The low levels of Li₂H₇¹²⁺ as a piece of the honeycomb lattice

Nuclei 1–9, of charges 3, 3, 1, 1, 1, 1, 1, 1, 1, are fixed in the xy plane at (0,0), (0,4), (2,0), (2,2), (2,4), (3,1), (3,3), (5,1) and (5,3), with x in units of 0.25 and y in units of 0.25√3. An electron in ℝ³, at distances r₁, …, r₉ from them, has H = −½Δ − 3/r₁ − 3/r₂ − 1/r₃ − … − 1/r₉ in atomic units. Which levels lie below −8, and in what order?

Bounds are rounded outwards (lower ones down, upper ones up). Gaps come from the printed bounds.

The point group C₂v makes the sites within {1,2}, {3,5}, {6,7} and {8,9} equivalent. Its 4 symmetry sectors are named here by a function that belongs to each, about the centroid, (s) being the invariant one. The second level of (s) is called 2(s). One s orbital on each of the 9 sites spans 5×(s) and 4×(y), and the 27 p orbitals span 9×(s), 9×(y), 5×(z) and 4×(yz).

The table gives the distances Rᵢⱼ and, from their unrounded values, the potential of the other charges Zⱼ and ⟨H⟩ (rounded up) in each nucleus's own 1s orbital.
site | to 1,2 | to 3,5 | to 4 | to 6,7 | to 8,9 | Σ Zⱼ/Rᵢⱼ | 1s energy
1 | 1.73 | 0.5, 1.80 | 1 | 0.866, 1.5 | 1.32, 1.80 | 8.42 | −12.6
3 | 0.5, 1.80 | 1.73 | 0.866 | 0.5, 1.32 | 0.866, 1.5 | 14.0 | −8.91
4 | 1 (×2) | 0.866 (×2) | – | 0.5 (×2) | 0.866 (×2) | 14.6 | −9.76
6 | 0.866, 1.5 | 0.5, 1.32 | 0.5 | 0.866 | 0.5, 1 | 14.4 | −9.39
8 | 1.32, 1.80 | 0.866, 1.5 | 0.866 | 0.5, 1 | 0.866 | 11.1 | −8.46

By Birman–Schwinger, the levels below −(4)²/2 are as many as the eigenvalues above 4 of Σ ZᵢPᵢₙ/n, where Zᵢ is site i's charge and Pᵢₙ projects on its shell n of Sturmians (hydrogen orbitals with exponent 4) in the inner product of −½Δ + 8. Past shell N, replacing 1/n by 0 can only lower that count, and by 1/(N+1) only raise it. The larger count is finite once 13/(N+1) < 4, from N = 3 on. Interval arithmetic gives these numbers of levels in each sector, and of states in all:
N | (s) | (y) | (z) | others | states | time
2 | ≥1 | ≥0 | ≥0 | ≥0 | ≥1 | 8 ms
3 | 1–6 | 1–5 | 0–1 | 0–1 | 2–13 | 30 ms
4 | 2–4 | 1–2 | 0–1 | 0 | 3–7 | 40 ms
6 | 3 | 2 | 1 | 0 | 6 | 0.1 s
So exactly 6 states, not counting spin, lie below −8.

Moving the exponent from 4 until a count changes encloses each level E.
level | N=4 (0.2 s) | N=6 (0.3 s) | N=10 (4.6 s) | functions | last gap/(−E)
1(s) | [−15.0, −12.9] | [−14.35, −13.92] | [−14.219, −14.136] | 1005 | 0.6%
2(s) | [−12.6, −9.1] | [−11.76, −10.84] | [−11.51, −11.33] | 1005 | 2%
3(s) | [−9.59, −6.82] | [−9.22, −8.80] | [−9.133, −9.082] | 1005 | 0.6%
1(y) | [−14.6, −10.5] | [−13.50, −12.55] | [−13.23, −13.03] | 975 | 2%
2(y) | [−10.5, −6.3] | [−9.59, −8.64] | [−9.35, −9.19] | 975 | 2%
1(z) | [−8.99, −7.89] | [−8.83, −8.70] | [−8.8042, −8.7958] | 755 | 0.1%
Of 11 pairs of levels in different sectors, these columns order 5, 8 and 11. N = 10 proves 1(s) < 1(y) < 2(s) < 2(y) < 3(s) < 1(z).

The first excitation, to 1(y), costs between 0.906 and 1.19.

With all lengths times 2, N = 10 gives 1(s) in [−9.19, −8.39], 1(y) in [−9.18, −8.34], 2(s) in [−7.63, −7.47], 2(y) in [−6.85, −6.62], 3(s) in [−6.066, −6.015] and 1(z) in [−5.549, −5.525]. These enclosures don't show that any pair changes order.